An electron and a repulsive charge in a 135° sector with a harmonic potential: Temple and Lehmann bounds

In effective atomic units, H = −½∇² + 1/r + 8r² acts in the 2D continuum region r < 1, 0 < φ < 3π/4, with ψ = 0 at r = 1 and ψ = 0 on the flat part of the boundary. The wave function is regular at r = 0. Enclose E, the lowest level with the angular factor sin(4φ/3). Levels are counted within that sector.

Bounds, including intermediate ones, are rounded outwards (lower ones down, upper ones up). Gaps and percentages come from the printed numbers.

If E < ρ ≤ E₂, the second level, then (H − E)(H − ρ) ≥ 0. That gives Temple's E ≥ ⟨H⟩ − variance/(ρ − ⟨H⟩) whenever ⟨H⟩ < ρ. Since 1/r + 8r² ≥ 3.77, and the second level without it is at least 28.05, E₂ ≥ 31.82. Rounding down, take ρ = 31.

The angular factor is an eigenfunction of the angular Laplacian with eigenvalue −16/9. Put r = x and write the radial function as r^(4/3) f(x). On 0 < x < 1,
  Hf = [−3x f″ − 11f′ + (6 + 48x³)f]/(6x).
The measure is x^(11/3) dx, and f needs f(1) = 0. The first three basis functions are
  f₁ = 1 − x,  Hf₁ = (17/6)/x − 1 + 8x² − 8x³
  f₂ = x − x²,  Hf₂ = −(11/6)/x + 17/3 − x + 8x³ − 8x⁴
  f₃ = x² − x³,  Hf₃ = −14/3 + (19/2)x − x² + 8x⁴ − 8x⁵
i, j | ⟨fᵢ, fⱼ⟩ | ⟨fᵢ, Hfⱼ⟩ | ⟨Hfᵢ, Hfⱼ⟩
1, 1 | 27/2380 | 1282899/7827820 | ≈2.70944043
1, 2 | 27/3910 | 544728/5159245 | ≈2.09371398
2, 2 | 27/5980 | 81528/1031849 | ≈2.09127369
1, 3 | 27/5980 | 25437/346840 | ≈1.78006257
2, 3 | 27/8671 | 2500809/41273960 | ≈2.01089013
3, 3 | 27/12064 | 57531/1153243 | ≈2.09896569

Alone, f₁ has ⟨H⟩ = 427633/29601 ≈ 14.447 and variance 30.13. Subtracting 30.13/16.55 ≈ 1.821 gives E ≥ 12.62.
The 2×2 secular equation ε² − 50.3651ε + 509.310 ≈ 0 has roots 14.009 and 36.357 (rounded up), so E ≤ 14.009. Lehmann's vector, which maximizes the Temple bound, is near
  f = 3f₁ − 2f₂ = 3 − 5x + 2x²,
  Hf = (73/6)/x − 43/3 + 2x + 24x² − 40x³ + 16x⁴,
with ⟨H⟩ ≈ 14.0511 and variance 7.022. Subtracting 7.022/16.95 ≈ 0.4143 gives E ≥ 13.636.
The 3×3 secular equation ε³ − 122.05749ε² + 4044.1401ε − 35336.555 ≈ 0 has roots 13.917, 34.465 and 73.678 (rounded up), so E ≤ 13.917. Lehmann's vector is near
  f = 4f₁ + 5f₂ − 6f₃ = 4 + x − 11x² + 6x³,
  Hf = (13/6)/x + 157/3 − 62x + 38x² + 8x³ − 88x⁴ + 48x⁵,
with ⟨H⟩ ≈ 13.9771 and variance 1.909. Subtracting 1.909/17.02 ≈ 0.1122 gives E ≥ 13.864.

More polynomials close the gap, which is given relative to Δ = E₂ − E ≈ 19.3:
functions | Ritz upper | Temple with Ritz's vector | Lehmann lower | gap/Δ | seconds
1 | 14.5 | 12.6 | 12.6 | 0.098 | 0.001
2 | 14.01 | 13.61 | 13.64 | 0.019 | 0.002
3 | 13.917 | 13.760 | 13.866 | 0.0026 | 0.003
4 | 13.9029 | 13.8987 | 13.9002 | 1.4e-4 | 0.004
6 | 13.9025598 | 13.9025521 | 13.9025547 | 2.6e-7 | 0.008
8 | 13.902559488 | 13.902559456 | 13.902559477 | 5.7e-10 | 0.01

The lower bound that each floor gives, with three functions (the last is min Hψ/ψ for a polynomial with one node):
floor | ρ | Lehmann
potential's minimum | 31.82 | 13.8736
local energy | 33.2 | 13.8855
At ρ = 31, raising the lower bound from 13.866 to 13.902559477 closes 72% of the 3-function gap.

The sector's lowest level of H + gr² is concave in g, with slope ⟨r²⟩. Local-energy bounds put it above 13.937222 at g = 0.1, above 13.867864 at g = −0.1 and below 13.902560 at g = 0. The two chords give 0.34662 ≤ ⟨r²⟩ ≤ 0.34696.